Raising a 2-RDM bound without knowing the answer: two empty orbitals and four lone pairs of difluorosilylene

Difluorosilylene (F₂Si, SMILES F[Si]F, with its heavy atoms numbered from the left). It lies in the yz plane. We keep 8 electrons in 8 localized RHF/6-31G* orbitals, and freeze the other 24. Filled in the mean field: 1 = p(F1), 2 = px(F1), 3 = px(F3), 4 = s(Si). Empty: 5 = px(Si), 6 = py(Si), 7 = outer p(F1), 8 = outer px(F1). Outer orbitals lie beyond the valence shells.

H = Σ h_pq E_pq + ½ Σ (pq|rs)(E_pq E_rs − δ_qr E_ps), where E_pq = a_p†a_q + b_p†b_q, and a and b annihilate up and down electrons. Our bounds are for this finite model, defined by these rounded integrals, with h_pq = h_qp, (pq|rs) = (qp|rs) = (rs|pq) and all others zero. Repulsion integrals under 10 were replaced by their mean field. All energies are in millihartree.
h11 = −3970, h22 = −3936, h33 = −2905, h44 = −2423, h55 = −2337, h66 = −2321, h77 = −2088, h88 = −2109, h14 = 24, h16 = 180, h17 = 598, h23 = −18, h25 = 286, h28 = 583, h35 = 46, h38 = −62, h46 = 92, h47 = 57, h58 = −257, h67 = −154
(11|11) = 866, (11|22) = 768, (11|33) = 232, (11|44) = 247, (11|55) = 295, (11|66) = 323, (11|77) = 714, (11|88) = 648, (22|22) = 835, (22|33) = 228, (22|44) = 250, (22|55) = 307, (22|66) = 319, (22|77) = 646, (22|88) = 694, (33|33) = 835, (33|44) = 250, (33|55) = 307, (33|66) = 319, (33|77) = 243, (33|88) = 232, (44|44) = 453, (44|55) = 366, (44|66) = 363, (44|77) = 257, (44|88) = 266, (55|55) = 371, (55|66) = 330, (55|77) = 290, (55|88) = 308, (66|66) = 365, (66|77) = 315, (66|88) = 313, (77|77) = 630, (77|88) = 569, (88|88) = 616
(12|12) = 41, (16|16) = 19, (17|17) = 170, (18|18) = 18, (25|25) = 35, (27|27) = 18, (28|28) = 162, (35|35) = 35, (45|45) = 74, (46|46) = 65, (48|48) = 10, (56|56) = 19, (58|58) = 35, (67|67) = 27, (68|68) = 13, (78|78) = 26
(11|16) = −78, (11|17) = −224, (11|25) = −110, (11|28) = −193, (11|35) = 10, (11|38) = 12, (11|46) = −46, (11|47) = −13, (11|58) = 106, (11|67) = 81, (22|16) = −65, (22|17) = −192, (22|25) = −122, (22|28) = −208, (22|35) = 13, (22|38) = 13, (22|46) = −45, (22|47) = −12, (22|58) = 116, (22|67) = 71, (33|25) = 13, (33|35) = −122, (33|38) = 13, (33|46) = 45, (33|47) = −11, (33|58) = −12, (33|67) = −38, (44|16) = 14, (44|25) = 21, (44|35) = 21, (44|47) = 14, (44|58) = −31, (44|67) = −10, (55|17) = −17, (55|25) = 13, (55|28) = −15, (55|35) = 13, (55|58) = −10, (66|17) = −25, (66|28) = −25, (77|16) = −57, (77|17) = −169, (77|25) = −82, (77|28) = −150, (77|38) = 10, (77|46) = −38, (77|47) = −11, (77|58) = 83, (77|67) = 65, (88|16) = −49, (88|17) = −153, (88|25) = −88, (88|28) = −160, (88|35) = 13, (88|38) = 10, (88|46) = −34, (88|58) = 91, (88|67) = 56
(12|18) = −12, (12|27) = −11, (12|78) = 28, (16|17) = 39, (16|25) = 17, (16|28) = 31, (16|58) = −14, (16|67) = −12, (17|25) = 52, (17|28) = 130, (17|58) = −43, (17|67) = −32, (18|27) = 18, (24|45) = 12, (25|28) = 61, (25|58) = −26, (25|67) = −16, (28|58) = −47, (28|67) = −27, (34|45) = 12, (45|48) = −19, (45|68) = −16, (46|58) = −18, (46|67) = −22, (58|67) = 19

We want a good lower bound on the energy E of the lowest singlet, and will compare with a trial state only at the end. The variational 2-RDM (two-electron reduced density matrix) lower bound, or bootstrap, is a semidefinite program. Its unknowns are the one- and two-body moments (expectation values), and it minimizes ⟨H⟩ under conditions that the true state meets. The moments that it finds, the minimizer, need not be those of any state. They can be taken real, and averaged over spin rotations and the changes of orbitals' signs that leave H unchanged. We start with the sum rules ⟨N⟩ = 8, ⟨E_pq N⟩ = 8⟨E_pq⟩ and ⟨S²⟩ = 0, and with ⟨O†O⟩ ≥ 0 for every O that removes two electrons (the P condition), adds two (Q) or moves one (G). At each step we try further conditions, going on to larger ones, up to a limit, if none gains much. We shortlist them by their results, and from that list keep the cheapest that gains at least half as much as the best.

For orbital 1, say, α1 = a1†a1, β1 = b1†b1, α1′ = 1 − α1, n1 = E11, m1 = 2 − n1, S1 is its spin, and s1 projects on single occupation. Numbers are computed in floating point unless they are called proved. Proved bounds are rounded outwards. Unproved energies and gains can be off by 1 in their last digit, as we round them so that they add up. Working uses the printed numbers, an expectation value given without working uses the unrounded moments, and a 0 may be a small number rounded.

Step 1. P, Q and G give −15722.659. We show a few of the moments, rounded, in units of 10⁻⁴.
moment | meaning | minimizer
n5 | electrons in px(Si) | 408
m4 | holes in s(Si) | 406
m2 | holes in px(F1) | 197
m4n5 | holes in s(Si) times electrons in px(Si) | 648
m4n6 | holes in s(Si) times electrons in py(Si) | 238
m2n5 | holes in px(F1) times electrons in px(Si) | 208
S1·S7 | spin correlation of p(F1) and outer p(F1) | −35
S2·S8 | spin correlation of px(F1) and outer px(F1) | −29
S2·S5 | spin correlation of px(F1) and px(Si) | −21
E54² | a pair from s(Si) to px(Si) | −2369
E64² | a pair from s(Si) to py(Si) | −1436
E71E82 | electrons from p(F1) to outer p(F1) and from px(F1) to outer px(F1) | −1226

Erdahl's T1 condition is ⟨O†O + OO†⟩ ≥ 0 for any sum O of products of three annihilators. The three-body terms cancel. T2 is like T1, but for products of a creator followed by two annihilators. The negative eigenvalues of the whole T1 matrix, over spin orbitals, add up to −931 in those units, with most weight on products of the orbitals 456 (11%), 258 (8%), 128 (6%) and 127 (6%). Those of T2 add up to −4192, led by 5†17 (3%), 6†28 (2%), 4†45 (2%) and 5†16 (2%).

To find the numbered tests, we scan thousands of simple inequalities at the minimizer, and pick a few that it breaks, favouring short ones with a large estimated gain.

(1) X = α5 + α8 − α2′ takes integer values, so X(X − 1) ≥ 0.
⟨½X(X − 1)⟩ = ⟨α2′ − α2′α5 − α2′α8 + α5α8⟩ = 99 − 59 − 57 + 4 = −13, which is impossible.

(2) The spin of s(Si) can't pair fully with p(F1) and px(F1) at once. They have spin j ≤ 1, and its product with a spin ½ is at least −(j + 1)/2. So S4·(S1 + S2) ≥ −s4.
⟨s4 + S1·S4 + S2·S4⟩ = 3 + (−4) + (−4) = −5, which is impossible.

T2′ extends T2 by letting each of its two squares add its own single annihilators, on any of the same orbitals, to O. Braces limit O to some orbitals. Three sets in braces give the orbitals for each of O's three factors. Doublet or quartet limits O to that spin. We can ask that a few orbitals have a positive reduced density matrix, with only the electron numbers and spins that the other orbitals can complete. Its higher moments are new unknowns, shared with any other condition on those orbitals. Three-positivity is ⟨O†O⟩ ≥ 0 for every O with terms of degree one and three, with the three-body moments as new unknowns.
A condition's cost is its number of Lagrange multipliers: one for an equation or inequality, and r(r + 1)/2 for each spin block with r rows, which makes 6304 for P, Q and G. Its least eigenvalue is that of its matrix at the current minimizer, in the moments' units, with a row for each distinct product of operators. Its gain is the rise in the bound when we add it and solve again. A density matrix has a row for each allowed state. Higher moments are chosen to make the least eigenvalue as large as possible, even where kept conditions share them.
To search for good orbitals for a type of condition, we estimate the gains of many choices, solve with up to three of the most promising, and list the best. Other candidates may just take the orbitals of a numbered test. In all we solve with 13 conditions, and list 9.
condition | cost | least eigenvalue | gain
(2) alone | 1 | – | 0.010
(1) alone | 1 | – | 0.082
(1) for every choice of orbitals | 56 | – | 0.121
(2) for every choice of orbitals | 168 | – | 0.010
T1 on {2,4}{5,6}{4,6,8} | 246 | −13 | 0.332
T2′ on {2,5}†{1,6}{1,7} | 321 | −17 | 0.128
quartet T1 on {1,2,4,5,6,7,8} | 630 | −14 | 0.784
density matrix of {4,5,6,8} | 945 | −0.57 | 0.650
three-positivity on {1,6,7} | 1094 | −2.8 | 0.113
We keep quartet T1 on {1,2,4,5,6,7,8}, and the bound rises to −15721.875.

Step 2. The unit is now 10⁻⁵. From here on we mostly pick moments that have changed a lot, or that a test below depends on.
moment | meaning | last minimizer | minimizer
m4 | holes in s(Si) | 4063 | 4045
m2m4 | holes in px(F1) times holes in s(Si) | 1337 | 904
m2n5 | holes in px(F1) times electrons in px(Si) | 2083 | 1552
S4·S5 | spin correlation of s(Si) and px(Si) | 21 | 32
E71E52 | electrons from p(F1) to outer p(F1) and from px(F1) to px(Si) | −6505 | −7169

The negative eigenvalues of T1 add up to −4660, led by 456 (7%), 455 (6%), 128 (6%) and 127 (5%). Those of T2 add up to −28266, led by 4†36 (2%), 5†26 (2%), 4†45 (2%) and 6†46 (2%).

(3) W = S1·S4 − S4·S5 vanishes unless s(Si) has an unpaired electron. If only orbital 1 has one too, W ≥ −¾, and if only 5 has, W ≥ −¼. If both have, W is 0 in the quartet and ±½√3 in the doublets. So, rounding down, W ≥ −⅞ s4.
⟨⅞ s4 + S1·S4 − S4·S5⟩ = ⅞(36) + (−53) − 32 = −53.5, which is impossible.

(4) The spin of px(Si) can couple to s(Si) only while that holds one electron, and S4·S5 is −¾ in a singlet and ¼ in a triplet. So S4·S5 ≤ ¼ s4.
⟨¼ s4 − S4·S5⟩ = ¼(36) − 32 = −23, which is impossible.

We solve with 12 conditions, and list 8.
condition | cost | least eigenvalue | gain
(3) alone | 1 | – | 0.009
density matrix of {4,5} | 15 | −11 | 0.007
(4) for every choice of orbitals | 56 | – | 0.014
density matrix of {4,5,6,8} | 945 | −4.7 | 0.496
three-positivity on {3,4,6} | 1094 | −44 | 0.082
T1 on {7,8}{1,2,5,6,7}{1,2,5,6,8} | 1411 | −82 | 0.509
quartet T1 | 1596 | −29 | 0.032
T2′ on {4,5,6}†{4,5,6}{4,5,6,8} | 1602 | −121 | 0.171
We keep the density matrix of {4,5,6,8}, and the bound rises to −15721.379.

Step 3. The unit is now 10⁻⁴.
moment | meaning | last minimizer | minimizer
m1m4 | holes in p(F1) times holes in s(Si) | 139 | 57
m2m4 | holes in px(F1) times holes in s(Si) | 90 | 22
S4·S7 | spin correlation of s(Si) and outer p(F1) | 2 | 5
E85 | an electron from px(Si) to outer px(F1) | 39 | 41
E52E82 | electrons from px(F1) to px(Si) and from px(F1) to outer px(F1) | −532 | −545

The negative eigenvalues of T1 add up to −290, led by 356 (7%), 128 (6%), 127 (5%) and 446 (4%). Those of T2 add up to −1717, led by 5†28 (2%), 6†28 (2%), 5†27 (1%) and 7†17 (1%).

(5) The spin of outer p(F1) can couple to s(Si) only while that holds one electron. So S4·S7 ≤ ¼ s4.
⟨¼ s4 − S4·S7⟩ = ¼(6) − 5 = −3.5, which is impossible.

We solve with 6 conditions, and list 4.
condition | cost | least eigenvalue | gain
density matrix of {4,7} | 15 | −2.0 | 0.007
T2′ on {4,6}†{1,6}{4,6,7} | 520 | −7.3 | 0.035
density matrix of {2,5,7,8} | 945 | −0.07 | 0.364
quartet T1 | 1596 | −2.4 | 0.080
The last addition has raised the gain of quartet T1 from 0.032 to 0.080. We keep the density matrix of {2,5,7,8}, and the bound rises to −15721.015.

Step 4. The unit is now 10⁻⁵.
moment | meaning | last minimizer | minimizer
m1n5 | holes in p(F1) times electrons in px(Si) | 756 | 592
m1n6 | holes in p(F1) times electrons in py(Si) | 765 | 694
S2·S6 | spin correlation of px(F1) and py(Si) | 5 | −18
S6·S7 | spin correlation of py(Si) and outer p(F1) | −25 | −6
E71E52 | electrons from p(F1) to outer p(F1) and from px(F1) to px(Si) | −7244 | −7403

The negative eigenvalues of T1 add up to −2197, led by 356 (7%), 128 (6%), 127 (5%) and 446 (4%). Those of T2 add up to −13394, led by 6†17 (2%), 7†17 (2%), 4†36 (2%) and 2†35 (2%).

(6) This tests the amplitude for moving an electron from py(Si) to outer p(F1) with the T2 operators u = b6†a1a6, v = b6†a1a7 and w = b7†a1a7, writing (u,v) for ⟨u†v + vu†⟩.
(u,u) = ⟨α1α6β6′ + α1′α6′β6⟩ = ⟨α6 − α1′α6 + α1′β6 − α6β6⟩ = 630 − 218 + 129 − 517 = 24
(v,v) = ⟨α1β6′α7 + α1′β6α7′⟩ = ⟨α7 + α1′β6 − α1′α7 − β6α7⟩ = 559 + 129 − 558 − 81 = 49
(w,w) = ⟨α1α7β7′ + α1′α7′β7⟩ = ⟨α7 − α1′α7 + α1′β7 − α7β7⟩ = 559 − 558 + 298 − 279 = 20
(u,v) = ⟨a7†a6 − a7†a6α1′ − a7†a6β6⟩ = 234 − 237 − 45 = −48
(u,w) = ⟨−a6†b7†b6a7⟩ = −4
(v,w) = ⟨b7†b6α1′ − b7†b6α7⟩ = 105 − 68 = 37
For O = u + v − w, (O,O) = 24 + 49 + 20 + 2(−48) − 2(−4) − 2(37) = −69, which is impossible.

We solve with 12 conditions, and list 8.
condition | cost | least eigenvalue | gain
(6) alone | 1 | – | 0.006
density matrix of {4,6,7} | 105 | −4.9 | 0.064
(6) for every choice of orbitals | 336 | – | 0.006
density matrices of {1,3,6}, {1,4,7}, {1,6,7} and {4,6,7} | 420 | −4.9 | 0.101
density matrix of {1,4,6,7} | 945 | −1.8 | 0.184
quartet T1 | 1596 | −17 | 0.033
T2′ on {1,2,5,6,7,8}†{1,2}{1,2,5,7,8} | 6789 | −59 | 0.405
T1 on {1,2,4,5,6,7,8} | 6958 | −86 | 0.617
We keep T2′ on {1,2,5,6,7,8}†{1,2}{1,2,5,7,8}, and the bound rises to −15720.610.

Step 5. The unit is now 10⁻⁴.
moment | meaning | last minimizer | minimizer
S1·S4 | spin correlation of p(F1) and s(Si) | −5 | 0
S4·S7 | spin correlation of s(Si) and outer p(F1) | 3 | −1
S6·S8 | spin correlation of py(Si) and outer px(F1) | −2 | 1
E51E72 | electrons from p(F1) to px(Si) and from px(F1) to outer p(F1) | 427 | 394
E81E62 | electrons from p(F1) to outer px(F1) and from px(F1) to py(Si) | 258 | 221

The negative eigenvalues of T1 add up to −174, led by 356 (7%), 446 (6%), 358 (5%) and 346 (5%). Those of T2 add up to −1028, led by 6†17 (2%), 4†36 (2%), 4†17 (2%) and 6†46 (2%).

We solve with 8 conditions, and list 7.
condition | cost | least eigenvalue | gain
quartet T1 | 1596 | −1.6 | 0.039
three-positivity on {1,4,6,7} | 5732 | −8.5 | 0.149
T1 on {1,2,4,5,6,7,8} | 6958 | −7.2 | 0.307
T2′ on {1,3,4,6,7}†{1,3,4,6}{1,4,6,7} | 9150 | −8.1 | 0.149
all of T1 | 15792 | −7.6 | 0.439
three-positivity on {1,3,4,6,7} | 21330 | −8.7 | 0.244
quartet T2 | 25200 | −6.9 | 0.375
We keep T1 on {1,2,4,5,6,7,8}, and the bound rises to −15720.303.

We stop here, at our limit of five steps.

How much is still missing? The bound has risen by 2.356, while the sum of T2's negative eigenvalues, in units of 10⁻⁴, has gone from −4192 to −574. But that sum can't see what T2 itself misses, so a small one doesn't mean a small gap. To know, we need an upper bound.
A configuration lists the number of electrons in each orbital. The upper bound comes from a trial state, here the lowest singlet eigenvector, at −15719.512. Its main configurations, with their weights rounded down, are 22220000 96.5%, 22202000 1.4%, 22200200 0.42%, 11220011 0.38%, 02220020 0.22%, 20220002 0.21%. So the gap was 3.147 and is now 0.791, with 75% of it closed.

These five additions cost 16267. Leaving out each addition in turn would lose 0.000, 0.172, 0.075, 0.095 and 0.307. So quartet T1 on {1,2,4,5,6,7,8} could now be dropped. For comparison, P, Q and G would leave 1.034 with all of T1 at a cost of 15792, or 0.118 with all of T2′ at a cost of 164856.

For the conditions that we kept, the Lagrange multipliers write H as a constant plus terms with nonnegative expectation values (a sum-of-squares certificate, too long to print). Rounding them and the trial state, checking in exact arithmetic and rounding the result outwards proves −15720.304 ≤ E ≤ −15719.511.
Evaluating the certificate in the trial state shows where the remaining gap is, rounded so as to add up: 0.057 in P, 0.045 in Q, 0.360 in G, 0.023 in quartet T1 on {1,2,4,5,6,7,8}, 0.052 in the density matrix of {4,5,6,8}, 0.025 in the density matrix of {2,5,7,8}, 0.045 in T2′ on {1,2,5,6,7,8}†{1,2}{1,2,5,7,8} and 0.184 in T1 on {1,2,4,5,6,7,8}.